Free energy of a spin-1 Heisenberg cluster of seven sites

Quantum spins a, b, c, d, e, f, g of size 1 have H = ΣJ S·S′ = −(a·b + f·g) + b·c + c·d + c·e + c·f + c·g. With ħ and Boltzmann's constant 1, bound F = −T ln Z at T = 2.

Bounds are rounded outwards (lower ones down, upper ones up), and the gaps between them come from the printed numbers.

There are 3⁷ = 2187 states. With X = S(S + 1) = 2, the means mₙ of Hⁿ over them are m₁ = 0, m₂ = ΣJ²XX′/3 = (2×2² + 5×2²)/3 = 28/3 and, with one triangle, cfg, m₃ = (2/3)ΣΠ(JX) − ΣJ³XX′/6 = (2/3)(−8) − 12/6 = −22/3. Exact integer traces give the next ones as 664/3, −4210/9, 22904/3, −713342/27.

Adding angular momenta, −a·b ≥ −1, c·(b + d + e + f + g) ≥ −6 and −f·g ≥ −1, so H ≥ −8. Likewise −a·b ≤ 2, c·(b + d + e + f + g) ≤ 5 and −f·g ≤ 2, so H ≤ 9.

Z/2187 is the mean over the spectrum of φ(x) = exp(−(1/2)x), whose derivatives alternate in sign. A Gauss, Radau or Lobatto rule replaces the spectrum by a few weighted nodes with the same first K moments. It fixes none, one or both of those two ends as nodes, and the others are the roots of an orthogonal polynomial. By Hermite's remainder it overestimates Z if it has a node at −8, and otherwise underestimates it.
K = 2: Radau gives (7/55) φ(−8) + (48/55) φ(7/6) ≈ 6.949 + 0.487, so F ≥ −19.394.
   Radau gives (243/271) φ(−28/27) + (28/271) φ(9) ≈ 1.50601 + 0.00115, so F ≤ −16.201.
K = 3: Lobatto gives 0.08345 φ(−8) + 0.8680 φ(25/94) + 0.04853 φ(9) ≈ 4.556 + 0.760 + 0.001, so F ≥ −18.723.
   Gauss, from the roots of 42x² + 33x − 392, gives 0.43623 φ(−3.4731) + 0.5638 φ(2.687) ≈ 2.477 + 0.147, so F ≤ −17.309.
K = 4: Radau, from the roots of 1016x² − 1514x − 6785, gives 0.038346 φ(−8) + 0.55700 φ(−1.9444) + 0.40465 φ(3.4346) ≈ 2.0936 + 1.4726 + 0.0727, so F ≥ −17.964.
   Radau, from the roots of 3307x² + 7801x − 25470, gives 0.32493 φ(−4.1949) + 0.6578 φ(1.836) + 0.01726 φ(9) ≈ 2.6467 + 0.2627 + 0.0002, so F ≤ −17.516.
K = 5: Lobatto, from the roots of 37131x² − 3655x − 261710, gives 0.02936 φ(−8) + 0.4597 φ(−2.606) + 0.5029 φ(2.705) + 0.008074 φ(9) ≈ 1.603 + 1.692 + 0.130 + 9×10⁻⁵, so F ≥ −17.843.
   Gauss, from the roots of x³ + 1.75485x² − 22.3355x − 9.04527, gives 0.15565 φ(−5.5103) + 0.5822 φ(−0.3955) + 0.2621 φ(4.151) ≈ 2.447 + 0.710 + 0.033, so F ≤ −17.700.
K = 6: Radau, from the roots of x³ − 1.4155x² − 17.611x + 12.127, gives 0.018724 φ(−8) + 0.26620 φ(−3.899) + 0.53675 φ(0.6696) + 0.17833 φ(4.645) ≈ 1.022 + 1.870 + 0.384 + 0.017, so F ≥ −17.765.
   Radau, from the roots of x³ + 3.550x² − 18.10x − 22.87, gives 0.1156 φ(−5.947) + 0.5275 φ(−1.100) + 0.3534 φ(3.497) + 0.003526 φ(9) ≈ 2.261 + 0.914 + 0.062 + 4×10⁻⁵, so F ≤ −17.729.

Twenty traces took 4 s. Gaps are relative to −T ln 2187 − F, which is 2.37 at the last row's midpoint, and K = 11 is skipped.
K | F ≥ | F ≤ | gap
6 | −17.765 | −17.729 | 1.5%
7 | −17.7550 | −17.7465 | 0.36%
8 | −17.7503 | −17.7485 | 0.076%
9 | −17.74973 | −17.74941 | 0.014%
10 | −17.749553 | −17.749500 | 0.0022%
12 | −17.7495351 | −17.7495338 | 5.5×10⁻⁵%
For the lower bound at K = 6, the bond-by-bond floor −12 gives −17.816, and the floor −7.98 from a certified diagonalization gives −17.765.

The susceptibility has χT = tr M²e^(−H/T)/Z, with M = ΣSᶻ. The same rules bound that trace, on the spectrum weighted by M², and it is divided by the opposite bound on Z. The mean of M² over all states is ΣX/3 = 14/3, that of M²H is (2/9)ΣJXX′ = 8/3, and higher powers of H give 1316/27, −124/27, 99332/81, −545372/243. With K = 12:
T | F ≥ | F ≤ | χT ≥ | χT ≤
8 | −62.122 | −62.121 | 4.387 | 4.388
4 | −31.973 | −31.972 | 4.263 | 4.264
2 | −17.750 | −17.749 | 4.541 | 4.542
1 | −11.742 | −11.740 | 5.994 | 6.002
1/2 | −9.48 | −9.44 | 7.65 | 8.55